Density-matrix conditions for a ring of 12 sites in the Hubbard model

The 12 sites have one orbital each, and the 12 bonds are 1–2–…–12 and 1–12. The Hamiltonian is H = −t Σ hᵢⱼ + U Σ nᵢ↑nᵢ↓, where hᵢⱼ = Σσ (c†ᵢσ cⱼσ + h.c.) hops along a bond. Here t = 1 and U = 6, so energies are in units of t.

We bound E₀, the lowest energy of this finite lattice model with 12 electrons and any spin, by minimizing ⟨H⟩ under conditions that every two-electron density matrix obeys. The dual solutions are verified in interval arithmetic.

Bounds are rounded outwards (lower ones down, upper ones up). Gaps, gains and their percentages come from the printed numbers.

The one-electron levels are ±2, ±1.732 (twice), ±1 (twice) and 0 (twice), so 12 free electrons leave an open shell, with two in the two orbitals at 0. The best determinant found, which breaks spin symmetry with |n↑ − n↓| up to 0.89, gives E₀ ≤ −3.889 and a Lanczos vector of spin 0 over 853,776 determinants gives E₀ ≤ −5.080, a correlation energy of 1.191.

Averaged over spin rotations and the 24 permutations of the sites that preserve H, the one- and two-electron density matrices have 287 distinct entries, which fix ⟨H⟩ and are tied by ⟨Σnᵢ⟩ = 12 and ⟨c†c(Σnᵢ − 12)⟩ = 0. Condition D asks for ⟨A†A⟩ ≥ 0 for every combination A of products cc, which gives blocks of 78 singlet and 66 triplet pairs. Alone, it lets all 66 electron pairs take the ground state of two electrons with the one-body terms divided by 11. That energy is at least −0.3515 for a singlet and −0.3393 for a triplet, so E₀ ≥ 66×(−0.3515) = −23.1990. This puts 9.71 electrons in one orbital.

Q does the same for c†c†, and G for c†c less a constant, with 144 charge and 144 spin operators. T1 and T2 ask for ⟨A†A + AA†⟩ ≥ 0 with A made of ccc or of c†cc, in which three-electron terms cancel. Here their terms lie on at most two sites or on one of the 12 connected triples. Symmetry splits the blocks further.

conditions | largest block | seconds | E₀ ≥ | gap/correlation energy
DQ | 24 | 0.2 | −9.454 | 367%
DG | 36 | 0.7 | −5.876 | 67%
DQG | 36 | 0.9 | −5.781 | 59%
DQG + T1 | 39 | 1 | −5.607 | 44%
DQG + T2 terms within a bond | 36 | 0.9 | −5.756 | 57%
DQG + T2 terms on any two sites | 102 | 1.9 | −5.372 | 25%
DQG + T1 + T2 | 120 | 2.5 | −5.291 | 18%

The optima found violate the missing conditions by these lowest eigenvalues, for A with a unit vector of coefficients over distinct products of spin orbitals.

optimum | Q (singlet, triplet) | G (charge, spin) | T1 (spin ½, 3/2) | T2 (spin ½, 3/2)
D | −4.4, −4.4 | −15, −49 | −2.2, −1.3 | −13, −11
DQ | imposed | −1.2, −0.89 | −0.13, −0.058 | −1.1, −0.90
DG | −0.11, −0.024 | imposed | −0.038, −0.033 | −0.052, −0.059
DQG | imposed | imposed | −0.018, −0.020 | −0.051, −0.066
DQG + T1 | imposed | imposed | imposed | −0.034, −0.059

A most violated T2 operator at the DQG optimum has 0%, 99% and 1% of its weight on one, two and three sites. Of the 0.490 that T1 and T2 gain together, T1 alone brings 36% and T2 within bonds 5%. Taking one block out of DQG lowers its unrounded bound by 0.408 for G's spin block, 0.190 for G's charge block, 0.074 for D's singlets and 0.074 for Q's singlets, and by under 0.001 for D's triplets or Q's triplets. Some of the uncertified optimal moments compare with the symmetry-averaged trial state's as follows.

moment | DQ | DQG | all five | trial state
⟨n₁↑n₁↓⟩ | 0.037 | 0.056 | 0.060 | 0.058
⟨h₁₂⟩ | 1.008 | 0.820 | 0.800 | 0.774
⟨S₁·S₂⟩ | −0.971 | −0.417 | −0.378 | −0.378
natural occupation 5 | 1.788 | 1.553 | 1.537 | 1.492
natural occupation 6 | 1.000 | 1.000 | 0.999 | 1.000
natural occupation 7 | 1.000 | 1.000 | 0.999 | 1.000
natural occupation 8 | 0.212 | 0.447 | 0.464 | 0.508

As the electron number N varies, the first three rungs give these lower bounds.

N | best determinant | trial spin | E₀ ≤ | DQ | DG | DQG | last gap/correlation energy
8 | −7.111 | 1 | −8.998 | −11.645 | −9.895 | −9.753 | 40%
9 | −6.399 | 1/2 | −8.556 | −12.096 | −9.828 | −9.572 | 47%
10 | −5.611 | 0 | −7.894 | −12.209 | −9.320 | −8.972 | 47%
11 | −4.716 | 1/2 | −6.452 | −11.368 | −8.117 | −7.838 | 80%
12 | −3.889 | 0 | −5.080 | −9.454 | −5.876 | −5.781 | 59%
13 | 1.284 | 1/2 | −0.452 | −5.368 | −2.635 | −1.838 | 80%
14 | 6.389 | 0 | 4.106 | −0.209 | 1.249 | 3.028 | 47%